Sturmian bounds for H₉⁸⁺ as a piece of the square lattice

Nuclei 1–9, each of charge 1, are fixed in the xy plane at (0,0), (0,1), (1,1), (1,2), (2,1), (3,0), (3,1), (4,1) and (4,2), in units of 0.8. An electron in ℝ³, at distances r₁, …, r₉ from them, has H = −½Δ − 1/r₁ − … − 1/r₉ in atomic units. We enclose its ground energy E.

Bounds are rounded outwards (lower ones down, upper ones up), and the ratios Mv/v up for E's lower bound and down for its upper one. Gaps and percentages of −E come from the printed bounds.

The point group C₂h makes the sites within {1,9}, {2,8}, {3,7} and {4,6} equivalent. The table gives the distances Rᵢⱼ, the potential of the other charges Zⱼ, and ⟨H⟩ (rounded up) in each nucleus's own 1s orbital. Distances, overlaps and matrices are shown rounded, but used unrounded.
site | to 1,9 | to 2,8 | to 3,7 | to 4,6 | to 5 | Σ Zⱼ/Rᵢⱼ | 1s energy
1 | 3.58 | 0.8, 3.30 | 1.13, 2.53 | 1.79, 2.4 | 1.79 | 4.65 | −4.38
2 | 0.8, 3.30 | 3.2 | 0.8, 2.4 | 1.13, 2.53 | 1.6 | 5.44 | −4.74
3 | 1.13, 2.53 | 0.8, 2.4 | 1.6 | 0.8, 1.79 | 0.8 | 6.63 | −5.44
4 | 1.79, 2.4 | 1.13, 2.53 | 0.8, 1.79 | 2.26 | 1.13 | 5.39 | −4.92
5 | 1.79 (×2) | 1.6 (×2) | 0.8 (×2) | 1.13 (×2) | – | 6.64 | −5.61
Site 5 gives E ≤ −5.61, and merging all 9 units of charge gives E ≥ −40.5.

In the inner product of −½Δ + k²/2, k/rᵢ = Σₙ Pᵢₙ/n, where Pᵢₙ projects on the n² Sturmians of shell n about site i (hydrogen orbitals, all with exponent k). So H ≥ −k²/2 exactly when K = Σ ZᵢPᵢₙ/n is at most k (Birman–Schwinger). Past shell N, replacing 1/n by 1/(N+1) raises K and gives a lower bound on E, while replacing it by 0 gives an upper bound. As Σₙ Pᵢₙ = 1, either leaves a finite matrix.

For N = 1, K ≤ 4.5 + ½Σ ZᵢPᵢ₁, and that sum's nonzero eigenvalues are those of Mᵢⱼ = S(Rᵢⱼ)Zⱼ, with the overlap S(R) = (1+kR)e^(−kR). For a positive v, the top one lies between the least and greatest (Mv)ᵢ/vᵢ (Collatz–Wielandt). At k = 5.2, S(0.8) = 0.081, S(1.13) = 0.019, S(1.6) = 0.0023, S(1.79) = 0.00094 and the rest are under 0.0005. Here are M, with its columns summed over equivalent sites, and a v:
M | 1,9 | 2,8 | 3,7 | 4,6 | 5 | v | Mv/v
1 | 1.000 | 0.081 | 0.019 | 0.001 | 0.001 | 1 | 1.102
2 | 0.081 | 1.000 | 0.081 | 0.019 | 0.002 | 1 | 1.183
3 | 0.019 | 0.081 | 1.002 | 0.081 | 0.081 | 1 | 1.265
4 | 0.001 | 0.019 | 0.081 | 1.000 | 0.019 | 1 | 1.121
5 | 0.002 | 0.005 | 0.161 | 0.038 | 1 | 1 | 1.206
So K ≤ 4.5 + 1.265/2 ≤ 5.2, and E ≥ −13.52.
For the upper bound, K ≥ Σ ZᵢPᵢ₁. At k = 2.35, S(0.8) = 0.439, S(1.13) = 0.256, S(1.6) = 0.111, S(1.79) = 0.078, S(2.26) = 0.031, S(2.4) = 0.024, S(2.53) = 0.018, S(3.2) = 0.0046, S(3.30) = 0.0038 and S(3.58) = 0.0021. Here are M, with its columns summed over equivalent sites, and a v:
M | 1,9 | 2,8 | 3,7 | 4,6 | 5 | v | Mv/v
1 | 1.002 | 0.443 | 0.274 | 0.101 | 0.078 | 4 | 2.412
2 | 0.443 | 1.005 | 0.463 | 0.274 | 0.111 | 5 | 2.606
3 | 0.274 | 0.463 | 1.111 | 0.517 | 0.439 | 8 | 2.364
4 | 0.101 | 0.274 | 0.517 | 1.031 | 0.256 | 6 | 2.358
5 | 0.155 | 0.222 | 0.879 | 0.512 | 1 | 8 | 2.479
So K reaches 2.358 ≥ 2.35, and E ≤ −2.76125.

More shells, with k tuned, give these bounds in interval arithmetic. Only functions invariant under C₂h are needed, as the ground state is positive.
N | functions | tail 9/(N+1) | lower | upper | gap/(−E) | time
1 | 5 | 9/2 | −13.1 | −2.8 | 152% | 30 ms
2 | 18 | 3 | −8.38 | −4.32 | 60% | 20 ms
3 | 46 | 9/4 | −7.29 | −5.43 | 27% | 20 ms
4 | 90 | 9/5 | −6.96 | −6.14 | 12% | 30 ms
6 | 252 | 9/7 | −6.83 | −6.68 | 2.2% | 60 ms
8 | 540 | 1 | −6.805 | −6.769 | 0.53% | 0.2 s
12 | 1638 | 9/13 | −6.7980 | −6.7902 | 0.11% | 2.7 s
From N = 8 to 12 the gap falls like N^−3.8. The upper bound passes site 5's −5.61 by N = 4. An uncertified Ritz calculation in 387 Gaussians gives −6.7950.

A cut only misprices the weight beyond it. Here, uncertified, are the N = 12 trial state's weights ⟨Pᵢₙ⟩ in percent, the Gaussians' ⟨1/rᵢ⟩ = −∂E/∂Zᵢ, and the same derivative of the N = 2 lower bound.
site | n=1 | 2 | 3 | 4 | 5 | 6 | n>6 | ⟨1/rᵢ⟩ | at N=2
1 | 1.8 | 8.0 | 19.5 | 26.3 | 21.5 | 12.0 | 10.9 | 0.601 | 1.17
2 | 5.3 | 15.0 | 23.1 | 21.9 | 16.0 | 10.0 | 8.7 | 0.725 | 1.35
3 | 26.4 | 30.3 | 21.8 | 12.6 | 5.8 | 1.6 | 1.5 | 1.22 | 1.74
4 | 9.4 | 25.3 | 30.7 | 19.0 | 9.6 | 3.5 | 2.5 | 0.904 | 1.36
5 | 39.2 | 36.8 | 19.2 | 3.2 | 1.1 | 0.1 | 0.4 | 1.48 | 1.73
So ⟨−½Δ⟩ ≈ −6.795 + 2×0.601 + 2×0.725 + 2×1.22 + 2×0.904 + 1.48 ≈ 1.6. Cutting only some sites from 8 shells to 2 drops the lower bound from −6.805 to −7.272 for {1,9} (6.9% of −E), −7.171 for {2,8} (5.4%), −7.008 for {4,6} (3.0%), −6.932 for {3,7} (1.9%) and −6.820 for {5} (0.22%).

Multiplying every length by t, at N = 8, with the nuclear repulsion U ≥ 25.42/t:
t | E | gap/(−E) | E + U at least
0.25 | [−17.607, −17.592] | 0.085% | 84.0
0.5 | [−11.301, −11.281] | 0.18% | 39.5
0.75 | [−8.451, −8.424] | 0.32% | 25.4
1 | [−6.805, −6.769] | 0.53% | 18.6
1.25 | [−5.726, −5.679] | 0.83% | 14.6
1.5 | [−4.962, −4.899] | 1.3% | 11.9
2 | [−3.96, −3.84] | 3.1% | 8.75
E rises with t (Lieb–Simon), so each row's lower bound holds out to the next, starting from −40.5 at t = 0. That keeps E + U above hydrogen's −0.5 for all t ≤ 2.